Three strictly correlated electrons in a nanocrystal of 13 cubes

In continuous space, the density ρ is constant on unit cubes, listed with their lowest corners: A (1,0,0) 0.2, B (2,0,0) 0.3, C (2,1,0) 0.2, D (3,1,0) 0.2, E (3,2,0) 0.1, F (0,0,1) 0.2, G (1,0,1) 0.3, H (2,0,1) 0.6, J (1,1,1) 0.2, K (2,1,1) 0.3, L (3,1,1) 0.2, M (2,2,1) 0.1, P (3,2,1) 0.1. Pairs at distance d repel with w = 1/√(d² + 1). V is the least mean repulsion of any plan, a joint distribution of the 3 positions with density ρ.

Bounds on V are rounded outwards (lower ones down, upper ones up), and the constant κ is rounded up. Gaps come from the printed numbers.

With ∫rρ = (7, 3.2, 3.5) and ∫r²ρ = 28.60, the mean d² of a pair is at most (28.60 − 71.49/3) = 4.77, which would need a fixed centre of mass. As w is falling and convex in d², V ≥ 1.248.

A plan on cell centres becomes a continuous one, with the same distances, when all particles slide together across their cells. This one gives V ≤ 1.477:
probability | cells | d² | repulsion, rounded
0.1 | AHM | 2, 6, 4 | 0.5774 + 0.3780 + 0.4472 = 1.4026
0.1 | AHP | 2, 9, 5 | 0.5774 + 0.3162 + 0.4082 = 1.3018
0.1 | BFK | 5, 2, 5 | 0.4082 + 0.5774 + 0.4082 = 1.3938
0.1 | BGK | 2, 2, 2 | 0.5774 + 0.5774 + 0.5774 = 1.7322
0.1 | BGL | 2, 3, 5 | 0.5774 + 0.5000 + 0.4082 = 1.4856
0.1 | CFH | 6, 2, 4 | 0.3780 + 0.5774 + 0.4472 = 1.4026
0.1 | CGL | 3, 2, 5 | 0.5000 + 0.5774 + 0.4082 = 1.4856
0.2 | DHJ | 3, 5, 2 | 0.5000 + 0.4082 + 0.5774 = 1.4856
0.1 | EHK | 6, 3, 1 | 0.3780 + 0.5000 + 0.7071 = 1.5851

For a lower bound, take any plan and round each coordinate up or down at random, independently and without bias, to a mesh of spacing h. That adds a variance of h²/6 on average, so if w″ ≤ κ the repulsion rises by at most κh²/6 for each pair and axis, or 3κh²/2 in all. Here w″ peaks at d² = 1.5, and κ = 0.203 suffices. Whatever the plan, each cell's weight goes equally to its corners, giving node occupations m. So for any potential u on the nodes, the rounded plan costs at least the mesh bound, Σmu + min(repulsion − Σu), minimized over all their configurations. For h = 1, with an optimal u rounded:
y = 0, z = 0, x = 1, 2, 3: m = 0.025, 0.0625, 0.0375; u = 0.156, 0.271, 0.254
y = 1, z = 0, x = 1, 2, 3, 4: m = 0.025, 0.0875, 0.0875, 0.025; u = 0.216, 0.372, 0.329, 0.159
y = 2, z = 0, x = 2, 3, 4: m = 0.025, 0.0625, 0.0375; u = 0.26, 0.251, 0.114
y = 3, z = 0, x = 3, 4: m = 0.0125, 0.0125; u = 0.071, 0
y = 0, z = 1, x = 0, 1, 2, 3: m = 0.025, 0.0875, 0.175, 0.1125; u = 0.07, 0.248, 0.422, 0.366
y = 1, z = 1, x = 0, 1, 2, 3, 4: m = 0.025, 0.1125, 0.2625, 0.225, 0.05; u = 0.117, 0.331, 0.581, 0.518, 0.226
y = 2, z = 1, x = 1, 2, 3, 4: m = 0.025, 0.1, 0.15, 0.075; u = 0.232, 0.402, 0.355, 0.171
y = 3, z = 1, x = 2, 3, 4: m = 0.0125, 0.0375, 0.025; u = 0.141, 0.135, 0.048
y = 0, z = 2, x = 0, 1, 2, 3: m = 0.025, 0.0625, 0.1125, 0.075; u = 0.035, 0.202, 0.325, 0.281
y = 1, z = 2, x = 0, 1, 2, 3, 4: m = 0.025, 0.0875, 0.175, 0.1375, 0.025; u = 0.072, 0.27, 0.448, 0.392, 0.167
y = 2, z = 2, x = 1, 2, 3, 4: m = 0.025, 0.075, 0.0875, 0.0375; u = 0.181, 0.309, 0.286, 0.136
y = 3, z = 2, x = 2, 3, 4: m = 0.0125, 0.025, 0.0125; u = 0.098, 0.097, 0.023
Rounded down, Σmu is 1.0023 and the minimum is 0.2108, with particles at (1, 0, 1), (3, 1, 1) and (2, 3, 2).

Finer meshes, with upper bounds from sliding plans across cells of side h (the best of which stands for V in gap/V), give
h | nodes | mesh bound | 3κh²/2, rounded up | V ≥ | V ≤ | gap/V | time
1 | 44 | 1.213 | 0.305 | 0.908 | 1.477 | 41% | 0.03 s
1/2 | 207 | 1.308 | 0.077 | 1.231 | 1.374 | 10% | 0.7 s
None of these lower bounds beats the first one, from the moments.

Averages over the finest plan (uncertified):
one electron in | the others' centre | nearest neighbour
A, around (1.5, 0.5, 0.5) | (2.8, 1.4, 1.3) | 1.7
B, around (2.5, 0.5, 0.5) | (2.3, 1.3, 1.6) | 1.5
C, around (2.5, 1.5, 0.5) | (2.2, 0.8, 1.6) | 1.6
D, around (3.5, 1.5, 0.5) | (1.8, 0.8, 1.4) | 1.9
E, around (3.5, 2.5, 0.5) | (2.2, 0.7, 1.3) | 2.4
F, around (0.5, 0.5, 1.5) | (2.7, 1.1, 1.1) | 2.1
G, around (1.5, 0.5, 1.5) | (2.8, 1.3, 1.0) | 1.6
H, around (2.5, 0.5, 1.5) | (2.2, 1.4, 1.0) | 1.6
J, around (1.5, 1.5, 1.5) | (2.9, 0.9, 1.0) | 1.7
K, around (2.5, 1.5, 1.5) | (2.2, 0.6, 0.9) | 1.6
L, around (3.5, 1.5, 1.5) | (1.7, 0.8, 1.1) | 1.8
M, around (2.5, 2.5, 1.5) | (2.2, 0.5, 1.1) | 2.0
P, around (3.5, 2.5, 1.5) | (2.2, 0.7, 1.1) | 2.2